Frustrating spins 1/2 on a doubly bridged pair of tetrahedra

All 8 sites have spin s = 1/2. H = Σ J Sᵢ·Sⱼ over 14 bonds:
J = 3 on 3–4, 5–6
J = 2 on 1–3, 2–3, 3–6, 4–5, 5–7, 5–8
J = x on 1–2, 1–4, 2–4, 6–7, 6–8, 7–8
As x rises from 0, bound the first point x* at which the ground state's total spin changes.

Bounds are rounded outwards (lower ones down, upper ones up), and the intercepts and slopes of the states' lines are rounded up. Percentages come from the printed bounds.

Write H = A + xB. For x ≤ 0, Lieb–Mattis applies to the sublattices {1,2,4,6,7,8} and {3,5}, of spins 6×1/2 = 3 and 2×1/2 = 1, so S = 2. Let E be the lowest energy with S = 2, and F that of the other 4 sectors. Certified diagonalization (<0.1 s) gives, at x = 0:
S | multiplets | energy ≥ | slope ⟨B⟩ ≤
0 | 14 | −5.790 | 0.958
1 | 28 | −6.231 | 1.131
2 | 20 | −6.728 | 1.429
3 | 7 | −1.950 | 1.363
4 | 1 | 4.499 | 1.501

Split B into solvable pieces, with S(…) summing spins:
  0.5 S(1,2,4)² ≥ 0.5×(1/2)×(3/2) = 0.375; likewise S(6,7,8)²
Subtract the squares' s(s+1) terms, 3×0.75 = 2.25. So B ≥ 2×0.375 − 2.25 = −1.5. By Weyl, F ≥ −6.231 − 1.5x while E's state at x = 0 gives E ≤ −6.727 + 1.429x, so x* ≥ 0.496/2.929 ≥ 0.169.

E and F are concave, so they lie above their chords and below their states' lines ⟨A⟩ + x⟨B⟩. The spin holds while one of E's lines is under F's chords, and has changed once one of F's lines is under E's chords. A coarse scan first finds the spin changed at x = 1, so start there.
x = 1: E ≥ −5.337 with line −6.666 + 1.331x, and F ≥ −6.646 (S = 0) with line −5.145 − 1.499x.
  −6.727 + 1.429x minus F's chord is −0.496 at 0 and 1.348 at 1, so x* ≥ 1×0.496/1.844 ≥ 0.26.
  −5.145 − 1.499x minus E's chord is 1.583 at 0 and −1.307 at 1, so x* ≤ 1×1.583/2.89 ≤ 0.55.
x = 0.4: E ≥ −6.161 with line −6.722 + 1.405x, and F ≥ −5.874 (S = 1) with line −5.83 − 0.106x.
  [0, 0.4] is safe: at worst, at 0.4, −6.160 < −5.874.
  −6.722 + 1.405x minus F's chord is −0.286 at 0.4 and 1.329 at 1, so x* ≥ 0.4 + 0.6×0.286/1.615 ≥ 0.506.
  −5.145 − 1.499x minus E's chord is 0.4164 at 0.4 and −1.307 at 1, so x* ≤ 0.4 + 0.6×0.4164/1.7234 ≤ 0.545.
x = 0.56: E ≥ −5.938 with line −6.716 + 1.392x, and F ≥ −5.986 (S = 0) with line −5.145 − 1.499x.
  −6.716 + 1.392x minus F's chord is −0.2852 at 0.4 and 0.04952 at 0.56, so x* ≥ 0.4 + 0.16×0.2852/0.33472 ≥ 0.5363.
  −5.145 − 1.499x minus E's chord is 0.4164 at 0.4 and −0.04644 at 0.56, so x* ≤ 0.4 + 0.16×0.4164/0.46284 ≤ 0.5440.
x = 0.54: E ≥ −5.9651 with line −6.7171 + 1.393x, and F ≥ −5.9558 (S = 0) with line −5.1457 − 1.4999x.
  [0.4, 0.54] is safe: at worst, at 0.54, −5.964 < −5.956.
  −6.7171 + 1.393x minus F's chord is −0.00908 at 0.54 and 0.04898 at 0.56, so x* ≥ 0.54 + 0.02×0.00908/0.05806 ≥ 0.5431.
  −5.1457 − 1.4999x minus E's chord is 0.009454 at 0.54 and −0.047644 at 0.56, so x* ≤ 0.54 + 0.02×0.009454/0.057098 ≤ 0.5434.

So 0.5431 ≤ x* ≤ 0.5434. The width is 0.055% of the lower end, and Weyl's bound reached 31% of that end. To first order in x, S = 1 would cross at (−6.231 + 6.728)/(1.429 − 1.131) ≈ 1.67. Classical spins start to cant near 0.667. Further diagonalization finds a ground state with S = 0 at x = 0.545, 1, 2, 3, 4, 6, 10 and 20.